Choosing moments to bound the energy of benzophenone in the Pariser–Parr–Pople model

The molecule is C₁₃H₁₀O, with the SMILES O=C(c1ccccc1)c1ccccc1. Its 14 heavy atoms, numbered in that order, have one π orbital each, and the 15 bonds are 1–2–…–8, 9–10–11–12–13–14, 2–9, 3–8 and 9–14. The Hamiltonian is H = −t Σ hᵢⱼ + Σ εᵢnᵢ + U Σ nᵢ↑nᵢ↓ + Σ Vᵢⱼ(nᵢ − 1)(nⱼ − 1), where hᵢⱼ = Σσ (c†ᵢσ cⱼσ + h.c.) hops along a bond. Here t = 2.4 eV and U = 11.26 eV. The site energy εᵢ is −4 eV on oxygen 1, and 0 elsewhere. The geometry is idealized as flat, with bonds of 1.4 Å, regular rings, radial bonds from the rings and 120° angles in the chains; 1–2–3–8 and 1–2–9–10 are trans. The last sum has each pair of atoms once. At r Å apart, Vᵢⱼ is Ohno's form U/√(1 + (Ur/14.4)²) rounded to 0.01 eV, which at the shortest distances gives 7.59 eV at 1.40 Å, 5.25 eV at 2.425 Å and 4.68 eV at 2.80 Å.

E₀ is the lowest energy of this finite lattice model with 14 π electrons. Which of nine families of constraints raise a lower bound on it most?

Bounds are rounded outwards (lower ones down, upper ones up), and in the table of candidates, shares between 1.5% and 2% are rounded down. Unless stated otherwise, gaps and percentages come from the printed numbers.

The Hückel levels are −6.045, −4.800, −4.565, −2.878, −2.400 (three times), 0.500, 2.400 (three times), 3.530, 4.800 and 5.458 eV, so 14 free electrons close a shell below a gap of 2.900 eV, at a total of −50.98 eV. With the interaction, the best determinant found gives E₀ ≤ −36.068 eV, and a matrix-product state of bond dimension 200 gives E₀ ≤ −37.836 eV. Their difference, 1.768 eV, serves as the correlation energy.

A ground state makes the matrix ⟨A†B⟩ positive semidefinite for A, B in any list of operators, and has ⟨A†(Σnᵢ − 14)⟩ = 0, so the least ⟨H⟩ under these conditions is a lower bound. The first list has 1, cᵢσ, nᵢ, nᵢ↑nᵢ↓, cᵢ↑cᵢ↓, the spins Sᵢ and their adjoints. Averaging over spin rotations and the symmetry (3↔9, 4↔14, 5↔13, 6↔12, 7↔11, 8↔10) leaves 353 unknown moments, and the bound is −49.241 eV. No state has the optimal moments found. They make atom 7 empty, single and double with probabilities p₀ = 0.000, p₁ = 1.000 and p₂ = 0.000, for which Cauchy–Schwarz limits √(⟨h₆₇⟩² + ⟨h₇₈⟩²) to √(8p₁)(√p₀ + √p₂) = 0.00, yet they have √(1.319² + 1.355²) = 1.89.

At atom 2 the equations of motion are
  [c₂↑, H] = −2.4c₁↑ − 2.4c₃↑ − 2.4c₉↑ + 11.26n₂↓c₂↑ + φc₂↑,
  [n₂↓c₂↑, H] = 11.26n₂↓c₂↑ + φn₂↓c₂↑ − 2.4(n₂↓c₁↑ − S⁻₂c₁↓ + c†₁↓c₂↑c₂↓) − 2.4(n₂↓c₃↑ − S⁻₂c₃↓ + c†₃↓c₂↑c₂↓) − 2.4(n₂↓c₉↑ − S⁻₂c₉↓ + c†₉↓c₂↑c₂↓),
where φ = 7.59(n₁ − 1) + 7.59(n₃ − 1) + 7.59(n₉ − 1) + 5.25(n₄ − 1) + … is the potential of the other atoms.
They suggest some of these nine candidates, each taken together with adjoints, spin-rotated images and i ↔ j:
- Hubbard operators: nᵢ↓cᵢ↑ on the 14 atoms
- bond hops: c†ᵢσ cⱼσ′ on the 15 bonds
- spin-dressed electrons: Sᶻᵢcⱼ↑ + S⁻ᵢcⱼ↓ on the 15 bonds
- charge-dressed electrons: nᵢcⱼ↑ on the 15 bonds
- spin-3/2 operators: S⁺ᵢcⱼ↓ on the 15 bonds
- spin twists: Sᵢ×Sⱼ on the 15 bonds
- distant spin dressings: Sᶻᵢcₖ↑ + S⁻ᵢcₖ↓ on the 19 pairs i, k two bonds apart
- distant charge dressings: nᵢcₖ↑ on the 19 pairs i, k two bonds apart
- three-site density matrices: ρ ⪰ 0 on the 19 connected triples

Each round tries every candidate left. The table gives the share of the remaining gap that it closes, and the best is kept. A row ends when its family is kept, and too large means over 3500 moments. We stop after six rounds. Figures for sets whose bounds aren't printed use unrounded values.

candidate | round 1 | round 2 | round 3 | round 4 | round 5 | round 6
Hubbard operators | 45% | 9% | 13% | 7% | 20%
bond hops | 83%
spin-dressed electrons | 0% | 12% | 30%
charge-dressed electrons | 34% | 11% | 3% | 16%
spin-3/2 operators | 0% | <0.1% | 3% | 1.5% | <0.1% | 0.1%
spin twists | 0% | <0.1% | 23% | 11% | 8% | 8%
distant spin dressings | 0% | 1% | 13% | 7% | too large | too large
distant charge dressings | 1% | 0.2% | 0.3% | 11% | too large | too large
three-site density matrices | 52% | 22%

round | added | moments | largest block | seconds for the kept set | E₀ ≥ | gap/correlation energy
1 | bond hops | 853 | 32 | 1.5 | −39.780 | 110%
2 | three-site density matrices | 1457 | 32 | 3.5 | −39.355 | 86%
3 | spin-dressed electrons | 1777 | 32 | 5.1 | −38.900 | 60%
4 | charge-dressed electrons | 2441 | 40 | 12 | −38.732 | 51%
5 | Hubbard operators | 2813 | 48 | 18 | −38.550 | 40%
6 | spin twists | 2945 | 48 | 21 | −38.495 | 37%

The spin twists work together with the three-site density matrices: they raise the bound by under 0.001 eV in round 2, but by 0.345 eV in round 3. Once the bond hops are in, the gain from three-site density matrices falls from 5.927 eV to 0.425 eV. Leaving one family out of the final set multiplies its gap by 2.8 (bond hops), 1.38 (three-site density matrices), 1.27 (spin-dressed electrons), 1.35 (charge-dressed electrons), 1.24 (Hubbard operators) and 1.08 (spin twists).

Here are some uncertified moments of the optima found, beside the symmetry-averaged trial state's. Some spin correlations are left out.

moment | round 1 | round 2 | round 6 | trial state
⟨n₁⟩ | 1.472 | 1.475 | 1.470 | 1.469
⟨n₂⟩ | 0.740 | 0.738 | 0.705 | 0.672
⟨n₃⟩ | 1.027 | 1.022 | 1.032 | 1.045
⟨n₄⟩ | 0.929 | 0.931 | 0.932 | 0.931
⟨n₅⟩ | 0.988 | 0.993 | 1.000 | 1.004
⟨n₆⟩ | 0.976 | 0.974 | 0.969 | 0.968
⟨n₇⟩ | 0.996 | 0.996 | 1.001 | 1.006
⟨n₁↑n₁↓⟩ | 0.494 | 0.501 | 0.498 | 0.501
⟨n₂↑n₂↓⟩ | 0.095 | 0.103 | 0.098 | 0.085
⟨n₃↑n₃↓⟩ | 0.205 | 0.202 | 0.226 | 0.236
⟨n₄↑n₄↓⟩ | 0.144 | 0.136 | 0.158 | 0.169
⟨n₅↑n₅↓⟩ | 0.175 | 0.163 | 0.189 | 0.204
⟨n₆↑n₆↓⟩ | 0.169 | 0.152 | 0.171 | 0.186
⟨n₇↑n₇↓⟩ | 0.179 | 0.164 | 0.190 | 0.205
⟨h₁₂⟩ | 1.444 | 1.447 | 1.475 | 1.527
⟨h₂₃⟩ | 0.832 | 0.833 | 0.723 | 0.661
⟨h₃₄⟩ | 1.214 | 1.213 | 1.201 | 1.212
⟨h₃₈⟩ | 1.211 | 1.207 | 1.191 | 1.199
⟨h₄₅⟩ | 1.300 | 1.280 | 1.285 | 1.290
⟨h₅₆⟩ | 1.278 | 1.248 | 1.262 | 1.281
⟨h₆₇⟩ | 1.271 | 1.241 | 1.248 | 1.266
⟨S₁·S₂⟩ | – | −0.256 | −0.263 | −0.280
⟨S₂·S₃⟩ | – | −0.112 | −0.067 | −0.052
⟨S₃·S₄⟩ | – | −0.241 | −0.202 | −0.196
⟨S₃·S₈⟩ | – | −0.240 | −0.200 | −0.193
⟨S₄·S₅⟩ | – | −0.282 | −0.245 | −0.225
⟨S₅·S₆⟩ | – | −0.271 | −0.239 | −0.223

With the multipliers checked in interval arithmetic, the families kept give −38.495 ≤ E₀ ≤ −37.836 eV.